Electrons at fillings 2/11, 2/7 and 1/2 of graphene's N = 2 Landau level, with Rytova–Keldysh screening

Spin-polarized electrons on the infinite plane are confined to graphene's N = 2 Landau level, with ν particles per flux quantum. Lengths are in magnetic lengths ℓ, and energies in e²/ℓ. The sheet is polarizable, with screening length 1. The pair potential is v(r) = ∫₀^∞ exp(−z) dz/√(r² + z²), with transform v̂(k) = 2π/(k(1 + k)). The level's form factor is F = 1 − (3/4)x + (1/16)x², with x = k². We bound ε, the least interaction energy per particle less the uniform mean field, in this projected model.

Bounds are rounded outwards: lower ones and their terms down, and upper ones (the trial states' energies) up. Gaps and percentages come from the printed numbers.

The guiding centres Rⱼ have a structure factor s = ⟨|Σⱼ exp(ik·Rⱼ)|²⟩/N ≥ 0, averaged over angles and without the mean density's peak. Write x = k² and [f] = ∫s f exp(−x/2) dx. A particle has on average aₘ = 2ν − 2(−1)ᵐ + [Lₘ] ≥ 0 partners of relative angular momentum m, with Laguerre's Lₘ(x). The statistics make aₘ = 0 for even m. With U = (1 − (3/4)x + (1/16)x²)² v̂/(4π), ε = ε₀ + [U]/2, where ε₀ = −½∫U exp(−x/2) dx = −0.24161, rounded down. Since s ≥ 0, any W ≤ U has [W] ≤ [U]. A certificate is a W whose moment the constraints bound from below. Interval arithmetic proves each inequality for all x > 0.

Those are the pair constraints. For three-fermion operators O, ⟨O†O + OO†⟩ ≥ 0 gives matrix conditions on the same unknowns. T2 is for a pair with odd m and a hole with angular momentum j about it, up to some m + j. Its diagonal is aₘ/4 + [ψ] ≥ 1, where ψ = 2(i!/(i + l)!) xˡ Lᵢ⁽ˡ⁾(x)² exp(−x/2), i = min(m, j) and l = |m − j|. T1 is for three particles, up to some total angular momentum, and starts with 3a₁ + a₃ ≥ 16 − 16/(3ν).

ν = 2/11.
W = 0.0481L₀ + 0.018L₁ + 0.0254L₂ + 0.0208L₃ + 0.0108L₄ + 0.0032L₅ = 0.1263 − 0.1904x + 0.1846x²/2 − 0.096x³/6 + 0.0268x⁴/24 − 0.0032x⁵/120 ≤ U

x | 0.5 | 1 | 1.4 | 2 | 4 | 5.4 | 7 | 10
U | 0.1700 | 0.0244 | 0.0010 | 0.0092 | 0.0833 | 0.0975 | 0.0731 | 0.0024
W | 0.0522 | 0.0133 | 0.0009 | 0.0037 | 0.0761 | 0.0972 | 0.0611 | −0.0477

So [W] = 0.0846 − 0.2526ν + 0.018a₁ + 0.0208a₃ + 0.0032a₅, and ε ≥ −0.24161 + 0.01933 = −0.22228.

ν = 2/7.
W = 0.0223L₀ + 0.0139L₂ + 0.0133L₃ + 0.007L₄ + 0.0016L₅ = 0.0581 − 0.1037x + 0.1118x²/2 − 0.0573x³/6 + 0.015x⁴/24 − 0.0016x⁵/120 ≤ U

x | 0.5 | 1 | 1.7 | 4 | 6.4 | 10 | 15
U | 0.1700 | 0.0244 | 0.0015 | 0.0833 | 0.0861 | 0.0024 | 0.3851
W | 0.0191 | 0.0014 | 0.0015 | 0.0728 | 0.0860 | −0.0222 | 0.3645

So [W] = 0.0566 − 0.1162ν + 0.0133a₃ + 0.0016a₅, and ε ≥ −0.24161 + 0.01170 = −0.22991.

ν = 1/2. Use T2 for m = 1 and j = 1, with ψ = 2(1 − x)² exp(−x/2). The optimum with pair constraints alone violates it, with a₁/4 + [ψ] = 0.853.
W = 0.0266L₀ + 0.0348L₁ + 0.0175L₂ + 0.0075L₃ + 0.0028L₄ − 0.0003L₆ + 0.0492ψ = 0.0889 − 0.1017x + 0.0523x²/2 − 0.0127x³/6 − 0.0017x⁴/24 + 0.0018x⁵/120 − 0.0003x⁶/720 + 0.0492ψ ≤ U

x | 0.5 | 1 | 1.7 | 4 | 7.6 | 10 | 15
U | 0.1700 | 0.0244 | 0.0015 | 0.0833 | 0.0574 | 0.0024 | 0.3851
W | 0.0635 | 0.0112 | 0.0014 | 0.0804 | 0.0568 | −0.0011 | 0.3727

So [W] = 0.0089 + 0.0492(a₁/4 + [ψ] − 1) + 0.0075(3a₁ + a₃ − 16/3), and ε ≥ −0.24161 + 0.00445 = −0.23716.

Upper bounds come from Hartree–Fock states. Uniform occupation gives νε₀, and each density wave adds its direct energy less its exchange.

State | ν = 2/11 | ν = 2/7 | ν = 1/2
uniform occupation | −0.0439 | −0.0690 | −0.1208
stripes | −0.1792 (period 6) | −0.1965 (period 5.6) | −0.2150 (period 5.6)
triangular Wigner crystal | −0.2053 | −0.2060 | −0.2076
triangular crystal of 2-particle bubbles | −0.1759 | −0.2075 | −0.2156
triangular crystal of 3-particle bubbles | −0.1248 | −0.1835 | −0.2163
triangular crystal of 4-particle bubbles | – | −0.1517 | −0.2115

Optimized lower bounds follow, first from the pair constraints up to a given m, and last with one group of them left out.

Constraints | ν = 2/11 | ν = 2/7 | ν = 1/2 | Time
s ≥ 0 alone | −0.2417 | −0.2417 | −0.2417 | –
m ≤ 1 | −0.2417 | −0.2417 | −0.2417 | 0.04 s
m ≤ 3 | −0.2349 | −0.2377 | −0.2414 | 0.09 s
m ≤ 5 | −0.2222 | −0.2299 | −0.2404 | 0.1 s
m ≤ 7 | −0.2196 | −0.2298 | −0.2396 | 0.09 s
m ≤ 11 | −0.2193 | −0.2297 | −0.2396 | 0.2 s
m ≤ 15 | −0.2192 | −0.2296 | −0.2395 | 0.1 s
m ≤ 19 | −0.2191 | −0.2296 | −0.2395 | 0.2 s
pairs and T1 to 15 | −0.2191 | −0.2296 | −0.2340 | 0.3 s
pairs and T2 to 4 | −0.2191 | −0.2296 | −0.2372 | 0.2 s
pairs and T2 to 10 | −0.2190 | −0.2279 | −0.2332 | 0.5 s
pairs and T1 to 15 and T2 to 16 | −0.2185 | −0.2254 | −0.2316 | 1.6 s
m ≤ 19 without the statistics' zeros | −0.2192 | −0.2297 | −0.2400 | –
m ≤ 19 without aₘ ≥ 0 | −0.2412 | −0.2412 | −0.2414 | –

With gaps relative to the best trial state's gain over uniform occupation:
At ν = 2/11, −0.2185 ≤ ε ≤ −0.2053 (8.2%); T1 and T2 close 4.3% of the gap that pairs leave.
At ν = 2/7, −0.2254 ≤ ε ≤ −0.2075 (13%); T1 and T2 close 19% of the gap that pairs leave.
At ν = 1/2, −0.2316 ≤ ε ≤ −0.2163 (16%); T1 and T2 close 34% of the gap that pairs leave.

The first amplitudes at the relaxations' optima are uncertified, and 0 means under 0.0005.

m | 1 | 3 | 5 | 7
pseudopotential Vₘ | 0.342 | 0.286 | 0.225 | 0.190
ν = 2/11: aₘ with pair constraints | 0 | 0 | 0 | 0
with T1 and T2 | 0 | 0 | 0 | 0.58
in the best trial state | 0.01 | 0.09 | 0.46 | 1.09
ν = 2/7: aₘ with pair constraints | 0.42 | 0 | 0 | 5.53
with T1 and T2 | 0.57 | 0 | 1.09 | 1.38
in the best trial state | 1.01 | 0.14 | 0.59 | 1.18
ν = 1/2: aₘ with pair constraints | 1.87 | 0 | 2.79 | 3.89
with T1 and T2 | 1.66 | 0.87 | 2.57 | 1.81
in the best trial state | 1.71 | 1.52 | 1.71 | 2.18